Exactly solvable pieces for the spin-5/2 Heisenberg model on a modulated checkerboard lattice, J = (1/2, 1/3, 1)

Spins 5/2 sit on an infinite checkerboard lattice with a periodic pattern of couplings. Its 2D cell has two sites (A, B), and A(1,0) is A shifted by (1,0) cells. Each cell's six bonds form three symmetry classes:
class 1, J₁ = 1/2: A–A(1,0) (making chains)
class 2, J₂ = 1/3: A–B, A–B(−1,0), A–B(0,−1), A–B(−1,−1) (making a connected net)
class 3, J₃ = 1: B–B(0,1) (making chains)
H = Σ J Sᵢ·Sⱼ counts each bond once, with ħ = 1. Bound the ground-state energy per site, e.

Decimal bounds are rounded outwards (lower ones down, upper ones up). Gaps and percentages come from the printed numbers.

Let cₖ be the mean of ⟨S·S⟩ over class k. The classes have 1/2, 2 and 1/2 bonds per site, so e = (1/4)c₁ + (2/3)c₂ + (1/2)c₃. An operator inequality on a small piece, averaged over its symmetry copies, constrains c₁, c₂ and c₃ in any state. Minimizing e under such constraints gives a lower bound. A piece's sites are numbered as listed, and a sum of spins shares its letter with its quantum number.

Single bonds allow −35/4 ≤ c₁, c₂, c₃ ≤ 25/4, so e ≥ −595/48, with the optimum c = (−35/4, −35/4, −35/4).

Stars.
(a) On the three-arm star {B, A, B(0,1), B(0,−1)}, K = S₂+S₃+S₄ and T = S₁+K give S₁·K = (1/2)T(T+1) − (1/2)K(K+1) − 35/8, with minimum −85/4 at (K, T) = (15/2, 5) (next −75/4 at (13/2, 4), then −65/4 at (11/2, 3)). Its bonds 1–2 (class 2) and 1–3, 1–4 (class 3) give c₂ + 2c₃ ≥ −85/4, which the last optimum's −105/4 violates.
(b) On the four-arm star {A, B, A(1,0), A(−1,0), B(−1,0)}, K = S₂+S₃+S₄+S₅ and T = S₁+K give S₁·K = (1/2)T(T+1) − (1/2)K(K+1) − 35/8, with minimum −55/2 at (K, T) = (10, 15/2) (next −25 at (9, 13/2), then −45/2 at (8, 11/2)). Its bonds 1–3, 1–4 (class 1) and 1–2, 1–5 (class 2) give 2c₁ + 2c₂ ≥ −55/2, which the last optimum's −35 violates.
(c) The four-arm star {B, A, A(1,0), B(0,1), B(0,−1)} has the levels of (b). Its bonds 1–2, 1–3 (class 2) and 1–4, 1–5 (class 3) give 2c₂ + 2c₃ ≥ −55/2, which the last optimum's −35 violates.
By (a), (b) and (c), e = (1/12)(c₂ + 2c₃) + (1/8)(2c₁ + 2c₂) + (1/6)(2c₂ + 2c₃) ≥ −85/48 − 55/16 − 55/12 = −235/24, now at c = (−15/2, −25/4, −15/2).

Simplices.
(d) On the tetrahedron {A, B, A(1,0), B(0,−1)}, T = S₁+S₂+S₃+S₄ gives S₁·S₂ + S₁·S₃ + S₁·S₄ + S₂·S₃ + S₂·S₄ + S₃·S₄ = (1/2)T(T+1) − 35/2, with minimum −35/2 at T = 0 (next −33/2 at 1, then −29/2 at 2). Its bonds 1–3 (class 1), 1–2, 1–4, 2–3, 3–4 (class 2) and 2–4 (class 3) give c₁ + 4c₂ + c₃ ≥ −35/2, which the last optimum's −40 violates.
The new optimum also rests on pieces of an earlier kind.
(e) On the two-arm star {A, A(1,0), A(−1,0)}, K = S₂+S₃ and T = S₁+K give S₁·K = (1/2)T(T+1) − (1/2)K(K+1) − 35/8, with minimum −15 at (K, T) = (5, 5/2) (next −25/2 at (4, 3/2), then −23/2 at (5, 7/2)). Its two bonds of class 1 give 2c₁ ≥ −15, which the last optimum's −15 just meets.
(f) The two-arm star {B, B(0,1), B(0,−1)} has the levels of (e). Its two bonds of class 3 give 2c₃ ≥ −15, which the last optimum's −15 just meets.
By (e), (f) and (d), e = (1/24)(2c₁) + (1/6)(2c₃) + (1/6)(c₁ + 4c₂ + c₃) ≥ −5/8 − 5/2 − 35/12 = −145/24, now at c = (−15/2, −5/8, −15/2).

Complete multipartite pieces gain nothing, as c = (−15/2, −5/8, −15/2) still satisfies both inequalities kept for these pieces: c₁ + 2c₂ + c₃ ≥ −30, from equal weights on the square {A, B, A(1,0), B(0,−1)} (opposite corners first); and 4c₂ ≥ −30, from equal weights on the square {A, A(1,0), B, B(0,−1)} (opposite corners first).

Pieces with weighted inner bonds.
(g) On the 5-site piece {A, A(−1,0), B, A(1,0), B(0,−1)}, K = S₃+S₄+S₅, L = S₂+K and T = S₁+L give 7S₁·L + 5(S₃·S₄ + S₃·S₅ + S₄·S₅) = (7/2)T(T+1) − (7/2)L(L+1) + (5/2)K(K+1) − 385/4, with minimum −595/4 at (K, L, T) = (5/2, 5, 5/2) and (7/2, 6, 7/2) (next −575/4 at (3/2, 4, 3/2) and (9/2, 7, 9/2)). Its bonds 1–2, 1–4 (class 1), 1–3, 1–5, 3–4, 4–5 (class 2) and 3–5 (class 3), counted with their weights, give 14c₁ + 24c₂ + 5c₃ ≥ −595/4, which the last optimum's −315/2 violates.
(h) The 5-site piece {B, B(0,1), A, A(1,0), B(0,−1)} has the levels of (g). Its bonds 3–4 (class 1), 1–3, 1–4, 3–5, 4–5 (class 2) and 1–2, 1–5 (class 3), counted with their weights, give 5c₁ + 24c₂ + 14c₃ ≥ −595/4, which the last optimum's −315/2 violates.
By (f), (g) and (h), e = (1/9)(2c₃) + (1/81)(14c₁ + 24c₂ + 5c₃) + (5/324)(5c₁ + 24c₂ + 14c₃) ≥ −5/3 − 595/324 − 2975/1296 = −835/144, now at c = (−15/2, −25/96, −15/2).

Trial states give upper bounds.
Put the whole cell up, reversing with each step along the first or second axis. Then 1 of 1, 2 of 4 and 1 of 1 bonds are antiparallel, so c = (−25/4, 0, −25/4) and e ≤ −75/16 = −4.6875.
On each antiparallel bond of class 1 or 3, with i up and j down, now apply exp(−2iθ SˣᵢSʸⱼ), and write s = sin θ, u = cos θ. These gates commute, and a partner of spin S shortens a site's mean spin by u^(2S). Summing 2S over a site's partners gives m = 10. With g = uᵐ⁻¹, a gated bond's ⟨S·S⟩ is multiplied by gᵢgⱼ + s(gᵢ + gⱼ), and any other's by u^(2S) for each partner that its ends don't share:
  c₁ = −(25/4)u¹⁸ − (25/2)su⁹
  c₂ = 0
  c₃ = −(25/4)u¹⁸ − (25/2)su⁹
At s = 0.1, c ≈ (−6.9042, 0, −6.9042) and e ≤ −5.1781.
Or isolate the two-arm star {A(1,0), A, A(2,0)} and the two-arm star {B(0,1), B, B(0,2)}, repeated by (1,1) and (1,−2). Rotation-averaged ground states make all other bonds vanish. On {A(1,0), A, A(2,0)}, K = S₂+S₃ and T = S₁+K give (1/2)S₁·K = (1/4)T(T+1) − (1/4)K(K+1) − 35/16, with minimum −15/2 at (K, T) = (5, 5/2). On {B(0,1), B, B(0,2)}, the levels are those of (e). So e ≤ (−15/2 − 15)/6 = −15/4 = −3.75.

Each row keeps the pieces above it, except in the last column. Gaps run from the exact fractions above to the −5.1781 of the gated state, relative to its magnitude.
pieces added | inequalities kept for these pieces (the strongest for each left side) | e ≥ | gap | e ≥ from these and single bonds
single bonds | 6 | −12.3959 | 139% | −12.3959
stars | 11 | −9.7917 | 89% | −9.7917
simplices | 3 | −6.0417 | 17% | −6.5625
complete multipartite pieces | 2 | −6.0417 | 17% | −10.9375
pieces with weighted inner bonds | 449 | −5.7987 | 12% | −5.9423
The last column also rests on:
  2c₁ − 12c₂ + 3c₃ ≥ −175/4, from weights 3 (3–4), 2 (1–2) and −3 (1–3, 1–4, 2–3, 2–4) on the tetrahedron {A, A(1,0), B, B(0,−1)}
  for simplices, e = (1/12)c₁ + (1/3)c₃ + (1/6)(c₁ + 4c₂ + c₃) ≥ −35/48 − 35/12 − 35/12 = −105/16
  for complete multipartite pieces, e = (1/4)c₃ + (1/4)(c₁ + 2c₂ + c₃) + (1/24)(4c₂) ≥ −35/16 − 15/2 − 5/4 = −175/16
  for pieces with weighted inner bonds, e = (4/261)(2c₁ − 12c₂ + 3c₃) + (11/2349)(14c₁ + 24c₂ + 5c₃) + (289/9396)(5c₁ + 24c₂ + 14c₃) ≥ −175/261 − 6545/9396 − 171955/37584 = −24815/4176
Of the inequalities kept in all rows together, 454 aren't printed above, as no bound in the table needs them.

So −5.7987 ≤ e ≤ −5.1781. The gated state leaves slack 1.1916 in (f), 17.5702 in (g) and 17.5702 in (h). Multiplied by 1/9, 1/81 and 5/324, that is 21%, 35% and 44% of the gap of 0.6206. With e ≤ −5.1781, single bonds and the lettered inequalities force −7.500 ≤ c₁ ≤ −1.915; −2.022 ≤ c₂ ≤ 0.671; −7.500 ≤ c₃ ≤ −5.252.